The scattering length of the potential (1 − r)²e^(−r) in the s wave, bounded by its Born series

In the continuum in three dimensions, H = −∇² + g v(r) (ħ = 1, mass ½), with v(r) = (1 − r)²e^(−r). At zero energy and ℓ = 0 the radial function R approaches 1 − a/r. How tightly do N Born terms confine a at g = 0.6 and g = −0.38, and what changes with v multiplied by e^(−r)?

Bounds are rounded outwards (lower ones down, upper ones up), as is the limit on the eigenvalues x, but coefficients in formulas go to the nearest. Percentages, except shares of μ, come from the printed numbers.

Expand r R = Σ(−g)ⁿfₙ from the free solution f₀ = r. Later orders are bounded and solve −fₙ₊₁″ = v fₙ with fₙ₊₁(0) = 0. Then a = m₀g − m₁g² + m₂g³ − …, with mₙ = fₙ₊₁(∞).

v f₀ = (r − 2r² + r³)e^(−r)
f₁ = 14 − (14 + 11r + 4r² + r³)e^(−r)
m₀ = 14
v f₁ = (14 − 28r + 14r²)e^(−r) − (14 − 17r − 4r² + 4r³ + 2r⁴ + r⁵)e^(−2r)
f₂ = 255/8 − (42 + 28r + 14r²)e^(−r) + (81/8 + 109r/8 + 14r² + 27r³/4 + 7r⁴/4 + r⁵/4)e^(−2r)
m₁ = 255/8 = 31.875
v f₂ = (255/8 − 255r/4 + 255r²/8)e^(−r) − (42 − 56r + 14r⁴)e^(−2r) + (81/8 − 53r/8 − 25r²/8 − 61r³/8 + 9r⁴/4 + 7r⁵/2 + 5r⁶/4 + r⁷/4)e^(−3r)
f₃ = 330323/4374 − (765/8 + 255r/4 + 255r²/8)e^(−r) + (91/4 + 28r + 63r²/2 + 14r³ + 7r⁴/2)e^(−2r) − (46271/17496 + 27349r/5832 + 4685r²/648 + 12289r³/1944 + 1231r⁴/324 + 4r⁵/3 + 29r⁶/108 + r⁷/36)e^(−3r)
m₂ = 330323/4374 ≈ 75.51966
m₃ ≈ 179.5705, m₄ ≈ 427.1483, m₅ ≈ 1016.111

These are moments of a positive measure μ on the eigenvalues x of the Birman–Schwinger kernel K = √v (−∇²)⁻¹ √v, and a = ∫ g dμ/(1 + gx). Here Tr K = 3 and Tr K² = 23/4 = 5.75, which exceeds each x², so 0 < x < 1/0.41. For g > −0.41, Jensen's inequality for dμ shows that 14g/(1 + 255g/112) is below a for repulsion and above it for attraction. For x dμ it gives a ≤ 14g − (255g²/8)/(1 + 2.36924g). For (1 − 0.41x)dμ, whose mean is (m₁ − 0.41m₂)/(m₀ − 0.41m₁) ≈ 0.979263, it gives a ≥ 1.55597g/(1 + 0.979263g) + 12.4440g/(1 + 100g/41). With m₀m₂ − m₁² = 5775029/139968, m₀m₃ − m₁m₂ ≈ 106.80 and m₁m₃ − m₂² ≈ 20.591, the two-point Gauss rule sharpens the first formula to (14g + 4.36321g²)/(1 + 2.58844g + 0.499069g²). Decimals are shown rounded, while these formulas, the Born sums and the bounds use unrounded ones. The tables use such rules for N moments, fixing nodes at the ends of the range as needed (Radau, Lobatto), and gaps are relative to a as found by direct integration.

At g = 0.6 the series diverges, its radius being below m₀/m₁ ≈ 0.4392:
N | Born sum | lower | upper | gap
1 | 8.400 | 3.40 | 8.40 | 137%
2 | −3.075 | 3.550 | 3.742 | 5.3%
3 | 13.24 | 3.618 | 3.662 | 1.2%
4 | −10.04 | 3.64864 | 3.6551 | 0.18%
5 | 23.18 | 3.64876 | 3.648943 | 0.0050%
Direct integration (uncertified) gives 3.648931, so the upper bound has 95% of the slack at N = 4.

At g = −0.38 the sector has no bound state, since 0.38 < 0.41:
N | Born sum | lower | upper | gap
1 | −5.320 | −72.8 | −5.3 | 127%
2 | −9.923 | −68.3 | −39.4 | 54%
3 | −14.07 | −65.6 | −51.4 | 27%
4 | −17.81 | −60.3 | −53.019 | 14%
5 | −21.20 | −53.42 | −53.05015 | 0.70%
6 | −24.25 | −53.062 | −53.0510475 | 0.021%
Direct integration (uncertified) gives −53.0510568, so the four-term sum misses by 66% and the Gauss rule by 0.060%.

With v multiplied by e^(−r):
v f₀ = (r − 2r² + r³)e^(−2r)
f₁ = 1/4 − (1/4 + 3r/8 + r²/4 + r³/4)e^(−2r)
m₀ = 1/4 = 0.25
v f₁ = (1/4 − r/2 + r²/4)e^(−2r) − (1/4 − r/8 − r²/4 + r³/8 − r⁴/4 + r⁵/4)e^(−4r)
f₂ = 77/4096 − (1/32 + r²/16)e^(−2r) + (51/4096 − 3r/2048 + 5r²/256 + 9r³/256 + 3r⁴/128 + r⁵/64)e^(−4r)
m₁ = 77/4096 ≈ 0.01879883
v f₂ = (77/4096 − 77r/2048 + 77r²/4096)e^(−2r) − (1/32 − r/16 + 3r²/32 − r³/8 + r⁴/16)e^(−4r) + (51/4096 − 27r/1024 + 143r²/4096 − 11r³/2048 − 7r⁴/256 + r⁵/256 − r⁶/128 + r⁷/64)e^(−6r)
f₃ = 13229/8957952 − (77/32768 + 77r²/16384)e^(−2r) + (9/8192 − r/1024 + 3r²/1024 + r⁴/256)e^(−4r) − (16165/71663616 − 2869r/11943936 + 961r²/1327104 − 113r³/1990656 + 47r⁴/82944 + 11r⁵/9216 + 11r⁶/13824 + r⁷/2304)e^(−6r)
m₂ = 13229/8957952 ≈ 0.001476788
m₃ ≈ 0.0001167732
Now Tr K = 1/8 = 0.125 and Tr K² = 7/1024 ≈ 0.0068359, so 0 < x < 1/12. For g > −12, 0.0518948g/(1 + 3217g/72900) + 0.198105g/(1 + g/12) ≤ a ≤ g/4 − (77g²/4096)/(1 + 13229g/168399). At g = 0.6 that is 0.14353669 ≤ a ≤ 0.143537050, around the integrated 0.1435369608, a gap of 0.00025% instead of 1.2%. The Gauss rule (g/4 + 0.00384852g²)/(1 + 0.0905894g + 0.000904744g²) gives a ≥ 0.1435369604. Numerically, the largest x is 1/12.62 instead of 1/0.4204, and its share of μ 94% instead of 95%.